Beyond T2 with three-electron density matrices: AsH₄⁺ with As–H at 2.2 Å, (8e, 8o)

The model geometry is Td, with these bond lengths in Å: each As–H 1.49. From there As–H1, As–H2, As–H3 and As–H4 are set to 2.2 Å, the pieces moving rigidly. H is the Coulomb Hamiltonian of 8 electrons in the 8 natural orbitals of a ¹A₁ CASSCF/cc-pVDZ solution, with 14 inner orbitals (7 a₁, 1 a₂, 3 b₁, 3 b₂) kept full. This finite model is defined by its integrals in double precision, and its lower bounds say nothing about the continuum.

Orbitals (C2v labels; main atomic weights):
1 (a₁): on As; As 4s 87%, H 1s 13%
2 (a₁): σ(As–H); H 1s 50%, As 4p 49%
3 (b₁): σ(As–H1, As–H2); H1/H2 1s 50%, As 4p 49%
4 (b₂): σ(As–H3, As–H4); H3/H4 1s 50%, As 4p 49%
5 (a₁): σ*(As–H); H 1s 87%, As 4s 13%
6 (a₁): σ*(As–H); As 4p 49%, H 1s 49%
7 (b₁): σ*(As–H1, As–H2); As 4p 49%, H1/H2 1s 49%
8 (b₂): σ*(As–H3, As–H4); As 4p 49%, H3/H4 1s 49%

The determinant Φ with occupations |22220000⟩ lies at −2235.8518 hartree. E is H's lowest singlet eigenvalue, in millihartree (mEh) from there, and −E will be called the correlation energy. How much of the gap that the two-electron conditions leave do the four three-electron conditions close, and which of them matter?

Energy bounds are rounded outwards (lower ones down, upper ones up). The gaps and percentages that follow come from the printed numbers, except the last sentence's shares, which are rounded to add up to 100%.

⟨H⟩ is linear in the one- and two-electron density matrices (the moments), so its minimum under conditions that every state obeys is a lower bound, here certified in interval arithmetic. The minimizing moments are called the optimum. With annihilators a, occupations n = a†a and their total N, ⟨B†B⟩ ≥ 0 for any linear combination B of monomials aa (D), a†a† (Q) or a†a (G). For aaa (T1) or a†aa (T2), the three-electron terms cancel in ⟨B†B + BB†⟩ ≥ 0. The moments are spin-invariant, and obey the sum rules ⟨X(N − 8)⟩ = ⟨XS_z⟩ = 0 for X = 1 or a†a.

Full CI (492 ¹A₁ functions) gives a state Ψ with the leading weights |22220000⟩ 0.736, |21121010⟩ 0.028, |21211001⟩ 0.028, |22202000⟩ 0.018, |22022000⟩ 0.018, |20222000⟩ 0.018. Ψ proves E ≤ −162.597 and is numerically exact, so a lower bound's gap to that is its own slack. With two-electron moments alone:
conditions | E ≥ | gap | gap over −E | seconds
DQG | −190.6 | 28.003 | 17% | 0.2
DQG+T1 | −171.96 | 9.363 | 5.8% | 0.3
DQG+T1+T2 | −164.037 | 1.440 | 0.89% | 2.2

T1 and T2 each ask only that a sum of two squares be positive. With three-electron moments as further unknowns, each square can be held positive alone: ⟨B†B⟩ ≥ 0 for B of type aaa (D3) and a†a†a† (Q3), which add up to T1, and a†aa (E3) and a†a†a (F3), which add up to T2. The sum rules, now also with X = a†a†aa, tie the 56 electron triples to the 28 pairs. The unknowns grow from 352 to 4,488, and the new conditions are matrices of these sizes, by spatial symmetry.
operators | a₁ | a₂ | b₁ | b₂
D3, Q3, spin 1/2 | 52 | 32 | 42 | 42
D3, Q3, spin 3/2 | 12 | 16 | 14 | 14
E3, F3, spin 1/2 | 160 | 96 | 128 | 128
E3, F3, spin 3/2 | 64 | 48 | 56 | 56

Each line below adds some of them to DQG+T1+T2. An eigenvalue is the least value of a condition's mean square over B with coefficients of norm 1, and the last column has those below −10⁻⁵ of the conditions left out, at the optimum found. That optimum is uncertified. Its three-electron moments do not enter ⟨H⟩ and need not be unique, so one violated inequality can sometimes be mended at no cost, even where the whole condition cannot.
added | E ≥ | gap over −E | share of the DQG+T1+T2 gap closed | seconds | eigenvalues
D3 and Q3 | −163.992 | 0.86% | 3.1% | 65 | E3 −0.0088, F3 −0.010
E3 | −163.327 | 0.45% | 49% | 64 | D3 −0.00010, Q3 −0.0017, F3 −0.0037
F3 | −163.491 | 0.55% | 38% | 66 | D3 −0.0030, Q3 −0.00007, E3 −0.0055
E3 and F3 | −162.866 | 0.17% | 81% | 78 | D3 −0.00008, Q3 −0.00005
all four | −162.850 | 0.16% | 82% | 78 | –

With D3 and Q3, the optimum violates F3, for example on orbitals 1 [on As], 3 [σ(As–H1, As–H2)], 4 [σ(As–H3, As–H4)], 5 [σ*(As–H)], 7 [σ*(As–H1, As–H2)] and 8 [σ*(As–H3, As–H4)]. Take B₁ = a†₁↑a†₄↑a₇↓, B₂ = a†₃↑a†₅↑a₈↓ and B₃ = a†₄↑a†₅↑a₇↓.
rounded mean of | Ψ | optimum
B₁†B₁ = (1−n₁↑)(1−n₄↑)n₇↓ = n₇↓ − n₁↑n₇↓ − n₄↑n₇↓ + n₁↑n₄↑n₇↓ | 0.0004 | 0.0009
B₂†B₂ = (1−n₃↑)(1−n₅↑)n₈↓ | 0.0021 | 0.0008
B₃†B₃ = (1−n₄↑)(1−n₅↑)n₇↓ | 0.0021 | 0.0008
B₁†B₂ = a†₇↓a₄↑a₁↑a†₃↑a†₅↑a₈↓ = a†₃↑a†₅↑a†₇↓a₈↓a₄↑a₁↑ | 0.0000 | −0.0008
B₁†B₃ = (1−n₄↑)n₇↓a†₅↑a₁↑ | 0.0002 | 0.0010
B₂†B₃ = −(1−n₅↑)a†₄↑a†₈↓a₇↓a₃↑ | 0.0002 | 0.0008
For B = B₁ + B₂ − B₃, the last column gives ⟨B†B⟩ = 0.0009 + 0.0008 + 0.0008 − 2×0.0008 − 2×0.0010 − 2×0.0008 = −0.0027, against 0.0038 in Ψ. T2 lets this pass, because the optimum's ⟨BB†⟩ is about 0.97, which makes up for it. Imposing this 3×3 block alone gains next to nothing.

The optima can be compared with Ψ. In this selection, n with no arrow counts both spins, and S is an orbital's spin.
rounded mean of | Ψ | all four | DQG+T1+T2 | DQG
n₁ | 1.964 | 1.964 | 1.962 | 1.924
n₂, n₃, n₄ | 1.818 | 1.817 | 1.814 | 1.807
n₅ | 0.250 | 0.251 | 0.255 | 0.267
n₆, n₇, n₈ | 0.111 | 0.112 | 0.114 | 0.129
a†₇↑a†₇↓a₃↓a₃↑ | −0.127 | −0.127 | −0.128 | −0.151
a†₅↑a†₅↓a₂↓a₂↑ | −0.127 | −0.127 | −0.126 | −0.157
a†₆↑a†₆↓a₂↓a₂↑ | −0.079 | −0.080 | −0.082 | −0.142
S₂·S₃ | −0.035 | −0.035 | −0.035 | −0.028
S₅·S₆ | −0.028 | −0.028 | −0.029 | −0.026

So −162.850 ≤ E ≤ −162.597. The three-electron conditions divide the gap by about 1.440/0.253 = 5.7, for 35 times the run time. What is left is the sum of the certificate's squares in Ψ. In the one found, before rounding, E3 holds 51%, F3 holds 42%, D3 holds 5% and the others 2%.